Choosing N-representability conditions beyond P, Q and G: H₆⁻ on a square lattice with spacing 1.75 Å

H₆⁻, on the sites (0,1), (1,0), (1,1), (2,0), (2,1), (3,0) of a square lattice with spacing 1.75 Å. We keep all 7 electrons, in 6 atom-centred combinations of ROHF/STO-6G orbitals of the doublet. They are 1 = s(H1), 2 = s(H2), 3 = s(H3), 4 = s(H4), 5 = s(H5), 6 = s(H6).

H = Σ h_pq E_pq + ½ Σ (pq|rs)(E_pq E_rs − δ_qr E_ps), where E_pq = a_p†a_q + b_p†b_q, and a and b annihilate up and down electrons. Our bounds are for this finite model, defined by these rounded integrals, with h_pq = h_qp, (pq|rs) = (qp|rs) = (rs|pq) and all others zero. All energies are in millihartree.
h11 = −1351, h22 = −1623, h33 = −1688, h44 = −1688, h55 = −1623, h66 = −1351, h12 = −13, h13 = −77, h14 = 3, h15 = 9, h16 = −1, h23 = −81, h24 = −79, h25 = −5, h26 = 9, h34 = −6, h35 = −79, h36 = 3, h45 = −81, h46 = −77, h56 = −13
(11|11) = 786, (11|22) = 212, (11|33) = 297, (11|44) = 134, (11|55) = 150, (11|66) = 95, (22|22) = 796, (22|33) = 296, (22|44) = 297, (22|55) = 210, (22|66) = 150, (33|33) = 806, (33|44) = 211, (33|55) = 297, (33|66) = 134, (44|44) = 806, (44|55) = 296, (44|66) = 297, (55|55) = 796, (55|66) = 212, (66|66) = 786
(13|13) = 3, (23|23) = 2, (24|24) = 3, (35|35) = 3, (45|45) = 2, (46|46) = 3
(11|12) = −3, (11|13) = −6, (11|14) = 1, (11|15) = 1, (11|23) = 2, (11|24) = −1, (11|35) = −3, (11|46) = −1, (22|12) = −3, (22|13) = 1, (22|23) = −6, (22|24) = −7, (22|25) = −1, (22|26) = 2, (22|34) = 2, (22|35) = 1, (22|45) = 1, (22|46) = −4, (33|12) = 1, (33|13) = −9, (33|15) = −1, (33|23) = −8, (33|24) = 1, (33|25) = 2, (33|34) = −1, (33|35) = −8, (33|45) = 1, (33|46) = −1, (33|56) = −1, (44|12) = −1, (44|13) = −1, (44|23) = 1, (44|24) = −8, (44|25) = 2, (44|26) = −1, (44|34) = −1, (44|35) = 1, (44|45) = −8, (44|46) = −9, (44|56) = 1, (55|13) = −4, (55|15) = 2, (55|23) = 1, (55|24) = 1, (55|25) = −1, (55|34) = 2, (55|35) = −7, (55|45) = −6, (55|46) = 1, (55|56) = −3, (66|13) = −1, (66|24) = −3, (66|26) = 1, (66|35) = −1, (66|36) = 1, (66|45) = 2, (66|46) = −6, (66|56) = −3

How cheaply can we bound the energy E of the lowest doublet to within 4? The variational 2-RDM (two-electron reduced density matrix) lower bound, or bootstrap, is a semidefinite program. Its unknowns are the one- and two-body moments (expectation values), and it minimizes ⟨H⟩ under conditions that the true state meets. The moments that it finds, the minimizer, need not be those of any state. They can be taken real, and averaged over spin rotations. For an open shell, averaging over rotations makes the program smaller but the bound weaker. We start with the sum rules ⟨N⟩ = 7, ⟨E_pq N⟩ = 7⟨E_pq⟩ and ⟨S²⟩ = ¾, and with ⟨O†O⟩ ≥ 0 for every O that removes two electrons (the P condition), adds two (Q) or moves one (G). At each step we try further conditions, going on to larger ones, up to a limit, if none gains much. We shortlist them by their results, and from that list keep the cheapest that meets the target, or else the cheapest that gains at least two thirds as much as the best.

For orbital 1, say, α1 = a1†a1, β1 = b1†b1, α1′ = 1 − α1, n1 = E11, m1 = 2 − n1, q1 = n1 − 1, S1 is its spin, and s1 projects on single occupation. A configuration lists the number of electrons in each orbital. The upper bound comes from a trial state, here the lowest doublet eigenvector, at −6042.06. Its main configurations, with their weights rounded down, are 112111 14.9%, 111211 14.9%, 121111 12.2%, 111121 12.2%, 211111 11.2%, 111112 11.2%. Numbers are computed in floating point unless they are called proved. Proved bounds are rounded outwards. Unproved energies and gains can be off by 1 in their last digit, as we round them so that they add up. Working uses the printed numbers, an expectation value given without working uses the unrounded moments, and a 0 may be a small number rounded.

Step 1. P, Q and G give −6107.17, which leaves a gap of 65.11. We show a few of the moments, rounded, in units of 10⁻³. We mostly pick ones that differ a lot from the trial state's, or that a test below depends on.
moment | meaning | trial state | minimizer
s4 | s(H4) singly occupied | 702 | 746
q5q6 | excess electrons in s(H5) times excess electrons in s(H6) | 11 | −10
S2·S4 | spin correlation of s(H2) and s(H4) | −62 | −239
S3·S5 | spin correlation of s(H3) and s(H5) | −62 | −239
E42 | an electron from s(H2) to s(H4) | 325 | 410
E31m1 | an electron from s(H1) to s(H3), times holes in s(H1) | 131 | 90
E32q1 | an electron from s(H2) to s(H3), times excess electrons in s(H1) | 72 | −15
Against the trial state, the minimizer changes the terms of H that move no electrons by −63.2. Among the others, it saves most on moving an electron from s(H2) to s(H4) (−15.4), then an electron from s(H3) to s(H5) (−15.4), then an electron from s(H1) to s(H2) (−6.3).

Erdahl's T1 condition is ⟨O†O + OO†⟩ ≥ 0 for any sum O of products of three annihilators. The three-body terms cancel. T2 is like T1, but for products of a creator followed by two annihilators. The negative eigenvalues of the whole T1 matrix, over spin orbitals, add up to −1775 in those units, with most weight on products of the orbitals 135 (6%), 246 (6%), 235 (4%) and 245 (4%). Those of T2 add up to −6918, led by 2†46 (2%), 5†13 (2%), 3†24 (2%) and 4†35 (2%).

To find the numbered tests, we scan thousands of simple inequalities at the minimizer, and pick a few that it breaks, favouring short ones with a large estimated gain. For contrast, we sometimes add one that it meets.

(1) X = q4 + q5 + q6, the electrons in s(H4), s(H5) and s(H6) less 3, takes integer values, so X² ≥ X.
⟨X⟩ = ⟨q4 + q5 + q6⟩ = 160 + 161 + 179 = 500
⟨X²⟩ = ⟨3 − s4 − s5 − s6 + 2 q4q5 + 2 q4q6 + 2 q5q6⟩ = 3000 − 746 − 812 − 802 + 2(−23) + 2(−79) + 2(−10) = 416
⟨½X(X − 1)⟩ = ½(416) − ½(500) = −42, which is impossible. The trial state gives 14. Mixing in 42/56 ≈ 75% of the trial state would repair it, so alone it can close at most that much of the gap.

(2) This tests the amplitude for moving an electron from s(H1) to s(H3) with the T1 operators u = a1b1a3, v = a1a3b3 and w = a1b1a2, writing (u,v) for ⟨u†v + vu†⟩.
(u,u) = ⟨α1β1α3 + α1′β1′α3′⟩ = ⟨½ − ½ s1 + ½ q1q3⟩ = 500 − ½(802) + ½(−79) = 59.5
(v,v) = ⟨α1α3β3 + α1′α3′β3′⟩ = ⟨½ − ½ s3 + ½ q1q3⟩ = 500 − ½(746) + ½(−79) = 87.5
(w,w) = ⟨α1β1α2 + α1′β1′α2′⟩ = ⟨½ − ½ s1 + ½ q1q2⟩ = 500 − ½(802) + ½(−10) = 94
(u,v) = ⟨b3†b1 − b3†b1α1 − b3†b1α3⟩ = ⟨−½ E31n3 + ½ E31m1⟩ = −½(299) + ½(90) = −104.5
(u,w) = ⟨−a3†a2 + a3†a2α1 + a3†a2β1⟩ = ⟨½ E32q1⟩ = ½(−15) = −7.5
(v,w) = ⟨−a3†b3†b1a2⟩ = ⟨−½ E31E32⟩ = −½(37) = −18.5
For O = 3u + 3v + w, (O,O) = 9(59.5) + 9(87.5) + 94 + 18(−104.5) + 6(−7.5) + 6(−18.5) = −620, which is impossible. The trial state gives 244.

Braces limit O to some orbitals. Three sets in braces give the orbitals for each of O's three factors. Doublet or quartet limits O to that spin. We can ask that a few orbitals have a positive reduced density matrix, with only the electron numbers and spins that the other orbitals can complete. Its higher moments are new unknowns, shared with any other condition on those orbitals.
A condition's cost is its number of Lagrange multipliers: one for an equation or inequality, and r(r + 1)/2 for each spin block with r rows, which makes 2034 for P, Q and G. Its least eigenvalue is that of its matrix at the current minimizer, in the moments' units, with a row for each distinct product of operators. Its gain is the rise in the bound when we add it and solve again. A density matrix has a row for each allowed state. Higher moments are chosen to make the least eigenvalue as large as possible, even where kept conditions share them.
To search for good orbitals for a type of condition, we estimate the gains of many choices, solve with up to three of the most promising, and list the best. Other candidates may just take the orbitals of a numbered test. In all we solve with 13 conditions, and list 7.
condition | cost | least eigenvalue | gain
(1) alone | 1 | – | 4.44
T1 on {1}{1,3}{2,3} | 16 | −37 | 5.50
quartet T2 on {4,5,6} | 45 | −5.3 | 0.03
density matrix of {4,5,6} | 104 | −2.9 | 8.64
(2) for every choice of orbitals | 120 | – | 9.18
doublet T1 on {1,3,4,6} | 210 | −43 | 11.82
T1 on {1,3,4,6} | 220 | −43 | 11.82
We keep the density matrix of {4,5,6}, and the gap falls to 56.47.

Step 2.
moment | meaning | trial state | minimizer
q2q4 | excess electrons in s(H2) times excess electrons in s(H4) | −39 | −74
S2·S4 | spin correlation of s(H2) and s(H4) | −62 | −248
S3·S5 | spin correlation of s(H3) and s(H5) | −62 | −233
E42 | an electron from s(H2) to s(H4) | 325 | 473
E31m1 | an electron from s(H1) to s(H3), times holes in s(H1) | 131 | 94

The negative eigenvalues of T1 add up to −1494, led by 246 (6%), 135 (6%), 235 (4%) and 245 (4%). Those of T2 add up to −6076, led by 5†13 (2%), 3†13 (2%), 3†24 (1%) and 6†24 (1%).

(3) An odd number of electrons in s(H2), s(H4) and s(H6) leaves a net spin. With Y = q2 + q4 + q6 and T = S2 + S4 + S6, Y + 2Tz is odd, so its square is at least 1, and averaging over rotations gives 3Y² + 4T² ≥ 3.
⟨Y²⟩ = ⟨3 − s2 − s4 − s6 + 2 q2q4 + 2 q2q6 + 2 q4q6⟩ = 3000 − 785 − 734 − 797 + 2(−74) + 2(22) + 2(−61) = 458
⟨T²⟩ = ⟨¾ s2 + ¾ s4 + ¾ s6 + 2 S2·S4 + 2 S2·S6 + 2 S4·S6⟩ = ¾(785) + ¾(734) + ¾(797) + 2(−248) + 2(−89) + 2(−282) = 499
⟨3Y² + 4T² − 3⟩ = 3(458) + 4(499) − 3000 = 370, so it holds. The trial state gives 817.

(4) This tests the amplitude for moving an electron from s(H1) to s(H3) with the T1 operators u = a1b1a3, v = a1a3b3 and w = a1a5b5.
(u,u) = ⟨α1β1α3 + α1′β1′α3′⟩ = ⟨½ − ½ s1 + ½ q1q3⟩ = 500 − ½(804) + ½(−72) = 62
(v,v) = ⟨α1α3β3 + α1′α3′β3′⟩ = ⟨½ − ½ s3 + ½ q1q3⟩ = 500 − ½(751) + ½(−72) = 88.5
(w,w) = ⟨α1α5β5 + α1′α5′β5′⟩ = ⟨½ − ½ s5 + ½ q1q5⟩ = 500 − ½(793) + ½(31) = 119
(u,v) = ⟨b3†b1 − b3†b1α1 − b3†b1α3⟩ = ⟨−½ E31n3 + ½ E31m1⟩ = −½(295) + ½(94) = −100.5
(u,w) = ⟨−a5†b5†b1a3⟩ = ⟨−½ E51E53⟩ = −½(−29) = 14.5
(v,w) = ⟨a5†b5†b3a3⟩ = ⟨½ E53²⟩ = ½(35) = 17.5
For O = 5u + 4v − w, (O,O) = 25(62) + 16(88.5) + 119 + 40(−100.5) − 10(14.5) − 8(17.5) = −1220, which is impossible. The trial state gives 203.

(5) X = q2 + q4 + q6, the electrons in s(H2), s(H4) and s(H6) less 3, takes integer values, so X² ≥ X.
⟨X⟩ = ⟨q2 + q4 + q6⟩ = 174 + 151 + 179 = 504
⟨X²⟩ = ⟨3 − s2 − s4 − s6 + 2 q2q4 + 2 q2q6 + 2 q4q6⟩ = 3000 − 785 − 734 − 797 + 2(−74) + 2(22) + 2(−61) = 458
⟨½X(X − 1)⟩ = ½(458) − ½(504) = −23, which is impossible. The trial state gives 16.6.

We solve with 23 conditions, and list 12.
condition | cost | least eigenvalue | gain
(5) for every choice of orbitals | 20 | – | 0.66
T1 on {1,3,5} | 37 | −35 | 5.44
quartet T2 on {1,2,3} | 45 | 2.6 | 0.00
density matrix of {2,4,6} | 104 | −2.0 | 3.59
density matrix of {1,3,5} | 104 | −2.7 | 6.60
(4) for every choice of orbitals | 120 | – | 4.39
doublet T1 on {1,3,4,6} | 210 | −39 | 4.86
T1 on {1,3,4,5} | 220 | −41 | 6.97
density matrices of all pairs | 225 | −6.8 | 3.57
T1 on {1,2,3}{1,2,3}{2,3,4,5} | 379 | −40 | 7.22
T1 on {1,2,3,4,5} | 875 | −47 | 16.70
quartet T2 on {4,5,6}†{1,3,4,5,6}{2,3,4,5,6} | 1035 | −28 | 3.00
We keep T1 on {1,2,3,4,5}, and the gap falls to 39.77.

Step 3.
moment | meaning | trial state | minimizer
s4 | s(H4) singly occupied | 702 | 733
S2·S4 | spin correlation of s(H2) and s(H4) | −62 | −230
S2·S5 | spin correlation of s(H2) and s(H5) | 126 | −13
E42 | an electron from s(H2) to s(H4) | 325 | 469
E64m4 | an electron from s(H4) to s(H6), times holes in s(H4) | 266 | 219

The negative eigenvalues of T1 add up to −914, led by 246 (7%), 245 (5%), 456 (4%) and 356 (4%). Those of T2 add up to −4034, led by 2†46 (2%), 4†46 (2%), 6†24 (2%) and 4†24 (2%).

(6) This tests the amplitude for moving an electron from s(H4) to s(H6) with the T1 operators u = a4a6b6, v = a4b4a6, w = a2b2a6 and x = b2a5a6.
(u,u) = ⟨α4α6β6 + α4′α6′β6′⟩ = ⟨½ − ½ s6 + ½ q4q6⟩ = 71
(v,v) = ⟨α4β4α6 + α4′β4′α6′⟩ = ⟨½ − ½ s4 + ½ q4q6⟩ = 99
(w,w) = ⟨α2β2α6 + α2′β2′α6′⟩ = ⟨½ − ½ s2 + ½ q2q6⟩ = 139
(x,x) = ⟨β2α5α6 + β2′α5′α6′⟩ = ⟨¼ + ¼ q2q5 + ¼ q2q6 + ¼ q5q6 − ⅓ S2·S5 − ⅓ S2·S6 + ⅓ S5·S6⟩ = 307
(u,v) = ⟨b6†b4 − b6†b4α4 − b6†b4α6⟩ = ⟨−½ E64n6 + ½ E64m4⟩ = −79
(u,w) = ⟨−a4†b6†b2a2⟩ = ⟨−½ E42E62⟩ = 23
(u,x) = ⟨a4†b6†b2a5⟩ = ⟨⅙ E42E65 + ⅓ E62E45⟩ = −24
(v,w) = ⟨a4†b4†b2a2⟩ = ⟨½ E42²⟩ = 25
(v,x) = ⟨−a5†b2†b4a4⟩ = ⟨−½ E24E54⟩ = −30
(w,x) = ⟨a5†a2 − a5†a2β2 − a5†a2α6⟩ = ⟨−⅙ E52 + ½ E52m2 − ⅙ E52q6 + ⅙ E62E56⟩ = −16
For O = 8u + 7v − 2w + x, (O,O) = 64(71) + 49(99) + 4(139) + 307 + 112(−79) − 32(23) + 16(−24) − 28(25) + 14(−30) − 4(−16) = −766, which is impossible. The trial state gives 635.

The Brillouin conditions are ⟨[H, E_pq]⟩ = 0, which holds in any eigenstate.
We solve with 14 conditions, and list 7.
condition | cost | least eigenvalue | gain
(6) with any coefficients | 10 | −7.0 | 0.59
Brillouin conditions | 15 | – | 0.43
T1 on {2,4,5,6} | 220 | −36 | 3.13
quartet T2 on {1,2,3,6} | 300 | −13 | 0.17
density matrices of {1,2,3}, {1,2,4}, {1,2,5} and {2,4,6} | 416 | −2.0 | 3.40
doublet T1 on {3,4,6}{2,4,5,6}{2,4,5,6} | 595 | −46 | 5.78
density matrix of {2,4,5,6} | 846 | −1.0 | 8.80
We keep the density matrix of {2,4,5,6}, and the gap falls to 30.97.

Step 4.
moment | meaning | trial state | minimizer
S1·S6 | spin correlation of s(H1) and s(H6) | −144 | −20
S2·S4 | spin correlation of s(H2) and s(H4) | −62 | −202
S2·S5 | spin correlation of s(H2) and s(H5) | 126 | −10
E42 | an electron from s(H2) to s(H4) | 325 | 431
E53 | an electron from s(H3) to s(H5) | 325 | 422
Against the trial state, the minimizer changes the terms of H that move no electrons by −12.8. Among the others, it saves most on moving an electron from s(H2) to s(H4) (−19.1), then an electron from s(H3) to s(H5) (−17.1), then an electron from s(H5) to s(H6) (−6.6).

The negative eigenvalues of T1 add up to −644, led by 246 (6%), 356 (4%), 136 (4%) and 146 (3%). Those of T2 add up to −3246, led by 4†45 (2%), 4†46 (2%), 3†13 (2%) and 2†46 (2%).

T2′ extends T2 by letting each of its two squares add its own single annihilators, on any of the same orbitals, to O.
We solve with 25 conditions, and list 12. From a long list like this one we also drop some at random, but never the best of all.
condition | cost | least eigenvalue | gain
Brillouin conditions | 15 | – | 0.70
T1 on {1,3,5,6} | 220 | −15 | 0.25
quartet T2 on {1,2,3,6} | 300 | −16 | 0.18
density matrices of {1,2,3}, {1,2,4}, {1,2,5} and {1,2,6} | 416 | −0.68 | 0.69
doublet T1 on {3,4,6}{2,4,5,6}{2,4,5,6} | 595 | −16 | 1.15
density matrix of {2,3,4,5} | 846 | −0.60 | 7.94
T2 on {1,2,3,4,6}†{1,6}{1,3,4,6} | 2155 | −33 | 0.19
doublet T1 | 2485 | −50 | 7.56
all of T1 | 2695 | −50 | 7.56
T2′ on {1,2,5,6}†{1,2,4,6}{1,2,4,5,6} | 6491 | −49 | 2.81
T2′ on {1,2,3,4,5} | 10455 | −55 | 10.05
T2′ on {2,3,4,5,6}†{1,2,3,4}{2,3,4,5,6} | 16513 | −74 | 12.61
We keep T2′ on {1,2,3,4,5}, and the gap falls to 20.92.

Step 5.
moment | meaning | trial state | minimizer
S1·S6 | spin correlation of s(H1) and s(H6) | −144 | 25
S2·S5 | spin correlation of s(H2) and s(H5) | 126 | −8
S3·S5 | spin correlation of s(H3) and s(H5) | −62 | −196
E42 | an electron from s(H2) to s(H4) | 325 | 428
E53 | an electron from s(H3) to s(H5) | 325 | 433

The negative eigenvalues of T1 add up to −607, led by 246 (8%), 136 (5%), 146 (4%) and 166 (4%). Those of T2 add up to −2242, led by 6†16 (3%), 1†16 (3%), 2†46 (2%) and 4†46 (2%).

condition | cost | least eigenvalue | gain
Brillouin conditions | 15 | – | 0.72
density matrices of all pairs | 225 | 0.07 | 0.00
doublet T1 | 2485 | −59 | 3.83
all of T1 | 2695 | −59 | 3.84
quartet T2 | 4095 | −43 | 1.74
T2′ on {2,3,4,5,6}†{1,2,3,4}{2,3,4,5,6} | 16513 | −56 | 5.08
We keep doublet T1, and the gap falls to 17.09.

Step 6.
moment | meaning | trial state | minimizer
S1·S6 | spin correlation of s(H1) and s(H6) | −144 | −13
S2·S4 | spin correlation of s(H2) and s(H4) | −62 | −177
S2·S5 | spin correlation of s(H2) and s(H5) | 126 | 9
E42 | an electron from s(H2) to s(H4) | 325 | 406
E53 | an electron from s(H3) to s(H5) | 325 | 413

The negative eigenvalues of T1 add up to −10, led by 246 (32%), 346 (16%), 134 (15%) and 145 (9%). Those of T2 add up to −541, led by 4†46 (5%), 4†14 (4%), 6†16 (3%) and 4†16 (3%).

(7) While s(H4) holds one electron, the other orbitals have spin 0 or 1, to make ½ in all. Then S4·S = ½(S² + S4² − (S − S4)²) is ¾ or −¼. So S4·S ≥ −¼ s4.
⟨S4·S⟩ = ⟨¾ s4 + S1·S4 + S2·S4 + S3·S4 + S4·S5 + S4·S6⟩ = ¾(719) + (−53) + (−177) + 9 + (−69) + (−312) ≈ −63
⟨¼ s4 + S4·S⟩ = ¼(719) + (−63) ≈ 117, so it holds. The trial state gives 210.

condition | cost | least eigenvalue | gain
(7) alone | 1 | – | 0.00
all of T1 | 2695 | −2.4 | 0.01
quartet T2 | 4095 | −31 | 1.01
T2′ on {2,3,4,5,6}†{1,2,3,4}{2,3,4,5,6} | 16513 | −23 | 2.92
The last addition has cut the gain of all of T1 from 3.84 to 0.01. We keep T2′ on {2,3,4,5,6}†{1,2,3,4}{2,3,4,5,6}, and the gap falls to 14.17.

We stop here, as the conditions have grown too costly.

These six additions cost 31278, and fall short of the target. Leaving out each addition in turn would lose 0.00, 0.00, 1.93, 2.27, 1.67 and 2.92. For comparison, P, Q and G would leave 27.63 with all of T1 at a cost of 2695, or 21.18 with all of T2′ at a cost of 30201.

For the member of the multiplet with Sz = S, which S₊ annihilates, instead of the average over rotations, P, Q and G alone would cost 5772 and leave an energy gap of 52.13.

For the conditions that we kept, the Lagrange multipliers write H as a constant plus terms with nonnegative expectation values (a sum-of-squares certificate, too long to print). Rounding them and the trial state, checking in exact arithmetic and rounding the result outwards proves −6056.23 ≤ E ≤ −6042.06.
Evaluating the certificate in the trial state shows where the remaining gap is, rounded so as to add up: 1.03 in Q, 0.12 in G, 0.02 in the density matrix of {4,5,6}, 1.86 in the density matrix of {2,4,5,6}, 3.52 in T2′ on {1,2,3,4,5}, 3.69 in doublet T1 and 3.93 in T2′ on {2,3,4,5,6}†{1,2,3,4}{2,3,4,5,6}. The other conditions have under 0.01 each.